Glauber dynamics of the Ising ferromagnet in a field on the body-centred cubic lattice

Every site of the body-centred cubic lattice (each site has 8 neighbours) has a spin + or −. A configuration's weight has a factor 6/5 per bond with equal spins and 5 per +. At rate 1 each site is redrawn given the rest. Bound the generator's least nonzero decay rate Δ, for all large periodic systems whose sides are multiples of 6 cells.

All bounds and ranges are rounded outwards (lower limits down, upper ones up). The percentage width comes from the printed bounds.

Dobrushin's bound. A one-site difference between two coupled copies heals at rate 1. It spreads to a neighbour no faster than its influence, the total variation by which it changes that neighbour's law. So Δ ≥ 1 − Σ influence. Throughout, outside neighbours are treated as independent, even if shared or adjacent, which only adds cases. A site's law, as one neighbour (the partner) changes, with one row for each value of its odds:
other neighbours | odds +:− without the partner | P(+) if the partner is +, − | influence (decimals rounded up)
+++++++ | 279936:15625 | 1679616/1757741, 46656/49781 | 0.0184
++++++− | 7776:625 | 46656/49781, 1296/1421 | 0.0252
+++++−− | 216:25 | 1296/1421, 36/41 | 0.0340
++++−−− | 6:1 | 36/41, 5/6 | 11/246
+++−−−− | 25:6 | 5/6, 125/161 | 55/966
++−−−−− | 625:216 | 125/161, 3125/4421 | 0.0696
+−−−−−− | 15625:7776 | 3125/4421, 78125/124781 | 0.0808
−−−−−−− | 390625:279936 | 78125/124781, 1953125/3632741 | 0.0885
With the largest influences rounded up, 1 − (8·0.0885) gives Δ ≥ 0.292.

Pairs. Minus the generator is a sum H of projectors hₓ = 1 − (conditional average over site x), which commute unless adjacent, so H² ≥ H + Σ{h,h′} over bonds. Also {h,h′} ≥ −c(h + h′), with c the two sites' maximal correlation given the rest. The largest distinct values:
their odds without each other | joint weights | c²
390625:279936, 390625:279936 | [[152587890625,91125000000], [91125000000,78364164096]] | 0.00782
So the largest c equals the largest influence, and this gains nothing on Dobrushin.

The coefficient of h may depend on the other sites, which h leaves alone. An exact check shows {h,h′} + ah + a′h′ ≥ 0 with these a, listed by the site's odds without its partner, for partner +, −:
279936:15625 → 0.03, −0.02; 390625:279936 → 2.26, 0.03; 7776:625 → 0.04, −0.03; 15625:7776 → 0.5, −0.29; 216:25 → 0.05, −0.04; 625:216 → 0.18, −0.13; 6:1 → 0.07, −0.04; 25:6 → 0.1, −0.06
Over its bonds, a site's a add up, for example, to 8·0.03 = 0.24 amid ++++++++; −0.02 + 7·0.04 = 0.26 amid +++++++−; −2·0.03 + 6·0.05 = 0.24 amid ++++++−−; −3·0.04 + 5·0.07 = 0.23 amid +++++−−−; −4·0.04 + 4·0.1 = 0.24 amid ++++−−−−; 3·0.18 − 5·0.06 = 0.24 amid +++−−−−−; 2·0.5 − 6·0.13 = 0.22 amid ++−−−−−−. The largest possible sum is 0.26, so Δ ≥ 0.74.

Clusters. A semidefinite program shares the products in H² among the bonds and the connected sets of k sites, so that each set's Σb{h,h′} + Σah is ≥ 0 for every boundary. Then Δ ≥ 1 − Σa, summed over the sets that contain a site.
k | shapes | boundary cases | Δ ≥ (each a constant) | Δ ≥ (each a depends on the neighbours) | unknowns in the latter | seconds
2 | 1 | 36 | 0.292 | 0.798 | 16 | 0.08
3 | 1 | 288 | 0.310 | 0.808 | 55 | 0.7
4 | 3 | 2758 | 0.334 | 0.814 | 129 | 42
Without the positive products of non-neighbours, k = 4 gives 0.804.

Upper bound. Δ ≤ ⟨H²⟩/⟨H⟩ for any test function. Take Σεₓuₓ, with u = 1, −1 on +, − and ε of one sign. With dₓ = hₓuₓ, the ratio is 1 + 2Σ_bonds Re(ε*ε′)⟨dd′⟩/Σ_sites |ε|²⟨d²⟩. Each average lies between its extremes over all boundary conditions of a surrounding patch:
patch | ⟨d²⟩ | ⟨dd′⟩ | Δ ≤
16 sites (0.1 s) | 0.196 to 0.3 | −0.0124 to −0.004 | 0.894
20 sites (1 s) | 0.197 to 0.274 | −0.00935 to −0.00408 | 0.881
Per cell, the last is 1 + (−8·0.00408)/(0.274). So 0.814 ≤ Δ ≤ 0.881, a width of 7.6% of the upper bound.